Anisotropic chiral Rabi model with a Kerr term: fifth level of a sector

A doublet (σz = ±1, σ₊ = σ₋† = |↑⟩⟨↓|) couples to untruncated oscillators a and b. In units of a's quantum,
H = a†a + b†b + 1.5σz + 0.25a†²a² + 1.5(aσ₊ + a†σ₋) + 0.4(b†σ₊ + bσ₋).
Enclose the fifth-lowest eigenvalue E among the states that H connects to |0,0,↓⟩ (no quanta in a, none in b).

Bounds are rounded outwards (lower ones down, upper ones up). Gaps come from the printed numbers.

aσ₊ annihilates |0,0,↓⟩, and b†σ₊ and a†σ₋ alternately generate |0,0,↓⟩, |0,1,↑⟩, |1,1,↓⟩, |1,2,↑⟩, |2,2,↓⟩, …. In this chain d(n) = ⟨n|H|n⟩ and β(n) = ⟨n−1|H|n⟩², counting sites from 0.
|j,j,↓⟩: d(2j) = j + j − 1.5 + 0.25j(j−1) = 0.25j² + 1.75j − 1.5, β(2j) = 2.25j.
|j,j+1,↑⟩: d(2j+1) = j + (j+1) + 1.5 + 0.25j(j−1) = 0.25j² + 1.75j + 2.5, β(2j+1) = 0.16(j+1).
Thus d = −1.5, 2.5, 0.5, 4.5, 3, 7, 6, 10, … and β = 0, 0.16, 2.25, 0.32, 4.5, 0.48, 6.75, 0.64, ….

For any weight q > 0, a link can lower the energy by at most qψ(n)² + (β/q)ψ(n−1)², by a completed square. So H ≥ diag R, with R(n) = d(n) − q(n) − β(n+1)/q(n+1) and q(0) = 0. For the tail, q(2j) = 0.625j and q(2j+1) = 0.625(j+1) give
R(2j) = 0.25j² + 1.75j − 1.5 − 0.625j − 0.256 = 0.25j² + 1.125j − 1.756,
R(2j+1) = 0.25j² + 1.75j + 2.5 − 0.625(j+1) − 3.6 = 0.25j² + 1.125j − 1.725.
Beyond site 9, R(n) ≥ R(10) = 10.119 ≥ x = 3.802, so there the pivots of H − x, eliminated inwards by p(n) = d(n) − x − β(n+1)/p(n+1), are at least q(n). From q(10) = 3.125, rounding down:
p(9): 9.698 − 11.25/3.125 → 6.098
p(8): 5.698 − 0.8/6.098 → 5.566
p(7): 6.198 − 9/5.566 → 4.581
p(6): 2.198 − 0.64/4.581 → 2.058
p(5): 3.198 − 6.75/2.058 → −0.082
p(4): −0.802 + 0.48/0.082 → 5.051
p(3): 0.698 − 4.5/5.051 → −0.193
p(2): −3.302 + 0.32/0.193 → −1.644
p(1): −1.302 + 2.25/1.644 → 0.066
p(0): −5.302 − 0.16/0.066 → −7.727
With four negative pivots, Sylvester's law of inertia allows at most four levels below x, so E ≥ 3.802.

Cutting the chain after site 9 can only raise each level (Ritz). At x = 3.804, rounding up:
p(9): 9.696 → 9.696
p(8): 5.696 − 0.8/9.696 → 5.614
p(7): 6.196 − 9/5.614 → 4.593
p(6): 2.196 − 0.64/4.593 → 2.057
p(5): 3.196 − 6.75/2.057 → −0.085
p(4): −0.804 + 0.48/0.085 → 4.844
p(3): 0.696 − 4.5/4.844 → −0.232
p(2): −3.304 + 0.32/0.232 → −1.924
p(1): −1.304 + 2.25/1.924 → −0.134
p(0): −5.304 + 0.16/0.134 → −4.109
Five are negative, so E < 3.804.

Likewise, with more digits and enough sites to converge, for levels 1 to 6:
level | uncoupled | lower | upper
1 | −1.5 | −1.5548 | −1.5547
2 | 0.5 | −0.3461 | −0.3460
3 | 2.5 | 1.4537 | 1.4538
4 | 3 | 3.3186 | 3.3187
5 | 4.5 | 3.8028 | 3.8029
6 | 6 | 6.0322 | 6.0323
Levels 4 and 5 stay at least 0.484 apart.

Levels 4 to 6 have the mean spacing D ≈ 1.36. Each row is a separate certificate, whose pivots keep more digits than the worked ones.
last site kept | lower (pivots) | upper (chain cut there) | gap/D | time
4 | 1.52 (tail) | 6.05 | 3.3 | 4 ms
5 | 3.52 | 5.92 | 1.8 | 3 ms
7 | 3.742 | 3.824 | 0.060 | 4 ms
8 | 3.8020 | 3.8034 | 0.0010 | 4 ms
10 | 3.8028576 | 3.8028595 | 1.4e-6 | 4 ms
12 | 3.8028589293 | 3.8028589301 | 5.9e-10 | 3 ms
(tail): set by the least R further out.

The uncertified eigenvector's largest weights are 57.4% on |3,3,↓⟩, 36.0% on |2,3,↑⟩ and 2.8% on |1,2,↑⟩, with ⟨a†a⟩ ≈ 2.56, ⟨b†b⟩ ≈ 2.97 and ⟨σz⟩ ≈ −0.177.